Casimir inequalities for a spin-(½, 1, 1, ½) Heisenberg strip with four sites, two triangles and one square per cell

Each cell n ∈ ℤ has spins aₙ, bₙ, cₙ and dₙ of lengths ½, 1, 1 and ½ (ħ = 1), and

H = Σₙ [aₙ·bₙ + cₙ·dₙ + 2 (aₙ·cₙ + bₙ·dₙ) + bₙ·cₙ + cₙ·bₙ₊₁ + dₙ·aₙ₊₁].

Bound the ground-state energy per cell, e, in exact rationals by adding angular momenta.

Bounds and percentage ranges are rounded outwards (lower ends down, upper ends up), but a fraction's decimal after ≈ is rounded to the nearest. The gap and percentages come from the printed bounds.

Averaged over n, let x = ⟨aₙ·bₙ + cₙ·dₙ⟩/2, y = ⟨aₙ·cₙ + bₙ·dₙ⟩/2, z = ⟨bₙ·cₙ⟩, u = ⟨cₙ·bₙ₊₁⟩ and v = ⟨dₙ·aₙ₊₁⟩, so that e = 2x + 4y + z + u + v. A block here is two groups of spins, with one coupling inside each and one between them. The pairs in a group of total length A add up to [A(A + 1) − Σs(s + 1)]/2, and groups of lengths A ≥ B have a scalar product in [−B(A + 1), AB]. A block's lowest level, averaged over its images under the lattice's symmetries, is a linear inequality on the means, and a linear program combines these.

Single bonds give x ≥ −1, y ≥ −1, z ≥ −2, u ≥ −2 and v ≥ −3/4, so e ≥ −2 − 4 − 2 − 2 − 3/4 = −43/4 = −10.75.

Blocks of three spins:
- (a₁ + b₁ + c₁)² ≥ 3/4 (spin ½ or more) puts its three pairs' sum at or above (3/4 − 3/4 − 2×2)/2, so x + y + z ≥ −2 (the last optimum had −4).
- With b₁ + c₁ of length 0, 1 or 2, 4 a₁·(b₁ + c₁) + b₁·c₁ is at least 0 − 2 = −2, −4 − 1 = −5 or −6 + 1 = −5, so 4x + 4y + z ≥ −5 (was −10).
- c₁·(a₁ + b₂) ≥ −1×(3/2 + 1), so y + u ≥ −5/2 (was −3).
- d₁·(b₁ + a₂) ≥ −½×(3/2 + 1), so y + v ≥ −5/4 (was −7/4).
Then e = (2/3)(x + y + z) + (1/3)(4x + 4y + z) + (y + u) + (y + v) ≥ −4/3 − 5/3 − 5/2 − 5/4 = −27/4 = −6.75. An optimal point is x = −1/2, y = −1/2, z = −1, u = −2, v = −3/4. Such blocks of four, five or six gain nothing in x, y, z, u and v alone.

Bring in the uncoupled p = ⟨aₙ·bₙ₊₁ + cₙ·dₙ₊₁⟩/2, which must cancel in the end:
- With a₁ + c₁ of length ½ or 3/2, (a₁ + c₁)·(b₁ + b₂) + 2 a₁·c₁ is at least −3/2 − 2 = −7/2 or −9/2 + 1 = −7/2, so x + 2y + z + u + p ≥ −7/2.
- a₁·b₂ ≤ ½×1, so p ≤ 1/2.
Then e = (1/3)(4x + 4y + z) + (2/3)(x + 2y + z + u + p) + (1/3)(y + u) + (y + v) − (2/3)p ≥ −5/3 − 7/3 − 5/6 − 5/4 − 1/3 = −77/12 ≈ −6.4167. An optimal point is x = −1/2, y = −2/3, z = −1/3, u = −11/6, v = −7/12, p = 1/2.

Bring in the uncoupled q = ⟨cₙ·aₙ₊₁ + dₙ·bₙ₊₁⟩/2, r = ⟨aₙ·dₙ⟩ and t = ⟨bₙ·bₙ₊₁ + cₙ·cₙ₊₁⟩/2, which must cancel in the end:
- With b₁ + d₁ + b₂ and a₁ + c₁ of lengths (½, ½), (½, 3/2), (3/2, ½), (3/2, 3/2), (5/2, ½) or (5/2, 3/2), 9 (a₁ + c₁)·(b₁ + d₁ + b₂) + 3 (b₁·d₁ + b₁·b₂ + d₁·b₂) + 19 a₁·c₁ is at least −127/4, −31/4, −127/4, −103/4, −115/4 or −127/4, so 18x + 22y + 9z + 9u + 9p + 3q + 9r + 3t ≥ −127/4.
- With a₁ + c₁ and b₁ + b₂ of lengths (½, 0), (½, 1), (½, 2), (3/2, 0), (3/2, 1) or (3/2, 2), 4 (a₁ + c₁)·(b₁ + b₂) + 8 a₁·c₁ + b₁·b₂ is at least −10, −13, −13, 2, −7 or −13, so 4x + 8y + 4z + 4u + 4p + t ≥ −13.
- With a₁ + c₁ + b₂ of length ½, 3/2 or 5/2, −3 d₁·(a₁ + c₁ + b₂) + a₁·c₁ + a₁·b₂ + c₁·b₂ is at least −3/4 − 2 = −11/4, −9/4 − 1/2 = −11/4 or −15/4 + 2 = −7/4, so −3x + y + u + p − 3q − 3r ≥ −11/4.
- With a₁ + b₁ + d₁ of length 0, 1 or 2, −b₂·(a₁ + b₁ + d₁) + a₁·b₁ + a₁·d₁ + b₁·d₁ is at least 0 − 7/4 = −7/4, −1 − 3/4 = −7/4 or −2 + 5/4 = −3/4, so x + y − p − q + r − t ≥ −7/4.
- With d₁ + b₂ of length ½ or 3/2, −3 a₁·(d₁ + b₂) + d₁·b₂ is at least −3/4 − 1 = −7/4 or −9/4 + 1/2 = −7/4, so −3p + q − 3r ≥ −7/4.
- a₁·d₁ ≤ ½×½, so r ≤ 1/4.
Then e = (1/17)(4x + 4y + z) + (4/51)(18x + 22y + 9z + 9u + 9p + 3q + 9r + 3t) + (1/17)(4x + 8y + 4z + 4u + 4p + t) + (1/17)(−3x + y + u + p − 3q − 3r) + (5/17)(x + y − p − q + r − t) + (11/51)y + (y + v) + (4/17)(−3p + q − 3r) − (2/17)r ≥ −5/17 − 127/51 − 13/17 − 11/68 − 35/68 − 11/51 − 5/4 − 7/17 − 1/34 = −417/68 ≈ −6.1324. An optimal point is x = −3/17, y = −1, z = −5/17, u = −21/17, v = −1/4, p = 7/17, q = 4/17, r = 1/4, t = 3/17.

All two-group blocks of up to six among seven consecutive spins (ordered a₁, b₁, c₁, d₁, a₂, …), with 15 unknowns, give e ≥ −6.0632 from 12 inequalities, a separate certificate that is not printed. The uncoupled p, q, r and t were picked with hindsight, by trying subsets of the means in this program's certificate.

From above, take products of blocks in which two groups at full length are coupled to their least total spin. The projection theorem gives the moments, and a bond between blocks has their product. Periods of 1 and 2 cells were searched.
- Single spins, repeated every cell: point a₁, b₁ up and c₁, d₁ down. Then x = 1/2, y = −1/2, z = −1, u = −1 and v = −1/4, so e ≤ −13/4 = −3.25.
- Pairs, repeated every cell: couple c₁ with a₁ to total spin ½, pointing up, so that ⟨a₁·c₁⟩ = −1, ⟨cᶻ₁⟩ = 2/3 and ⟨aᶻ₁⟩ = −1/6; likewise b₁ with d₁, pointing down. Then x = 1/9, y = −1, z = −4/9, u = −4/9 and v = −1/36, so e ≤ −169/36 ≈ −4.6944.
- Up to four spins, repeated every cell: couple a₁ + b₂ (spin 3/2) with c₁ + d₂ (spin 3/2) to a singlet, so that, for example, ⟨a₁·d₂⟩ = −5/12, ⟨c₁·b₂⟩ = −5/3 and ⟨a₁·c₁⟩ = −5/6. Then x = 0, y = −5/6, z = 0, u = −5/3 and v = 0, so e ≤ −5.

Numerically, weighted clusters of 10 spins certify e ≥ −5.588 (0.3 s for the best cluster tried), and a matrix-product state of bond dimension 32 certifies e ≤ −5.526 (0.7 s). The gap between the rational bounds −6.0632 (from all two-group blocks) and −5 is 1.06, about 19% of |e| ≈ 5.526. By the numerical bounds, the rational lower bound's own error is 44 to 51% of that gap.

The matrix-product state has x = −0.074, y = −0.948, z = −0.126, u = −1.356, v = −0.104, p = 0.380, q = 0.010, r = 0.085 and t = 0.156 (uncertified). Its excess over −417/68 is the sum of each inequality's slack times its multiplier:

inequality | slack | multiplier | product
4x + 4y + z ≥ −5 | 0.786 | 1/17 | 0.046
18x + 22y + 9z + 9u + 9p + 3q + 9r + 3t ≥ −127/4 | 0.907 | 4/51 | 0.071
4x + 8y + 4z + 4u + 4p + t ≥ −13 | 0.868 | 1/17 | 0.051
−3x + y + u + p − 3q − 3r ≥ −11/4 | 0.763 | 1/17 | 0.045
x + y − p − q + r − t ≥ −7/4 | 0.267 | 5/17 | 0.079
y ≥ −1 | 0.052 | 11/51 | 0.011
y + v ≥ −5/4 | 0.198 | 1 | 0.198
−3p + q − 3r ≥ −7/4 | 0.365 | 4/17 | 0.086
r ≤ 1/4 | 0.165 | 2/17 | 0.019

These products, from the rounded means, add up to 0.606.

With coupling J on the x, z, u and v bonds, e = 2Jx + 4y + Jz + Ju + Jv. Keep to coupled pairs. Other blocks then matter too:
- d₁·(c₁ + a₂) ≥ −½×(3/2 + 1), so x + v ≥ −5/4.
- c₁·(d₁ + b₂) ≥ −1×(3/2 + 1), so x + u ≥ −5/2.
- c₁·(b₁ + b₂) ≥ −1×(2 + 1), so z + u ≥ −3.

J | optimal x, y, z, u, v | e ≥
0 to 1 | 0, −1, −1, −3/2, −1/4 | −4 − (11/4)J
1 to 8 | −1/2, −1/2, −1, −2, −3/4 | −2 − (19/4)J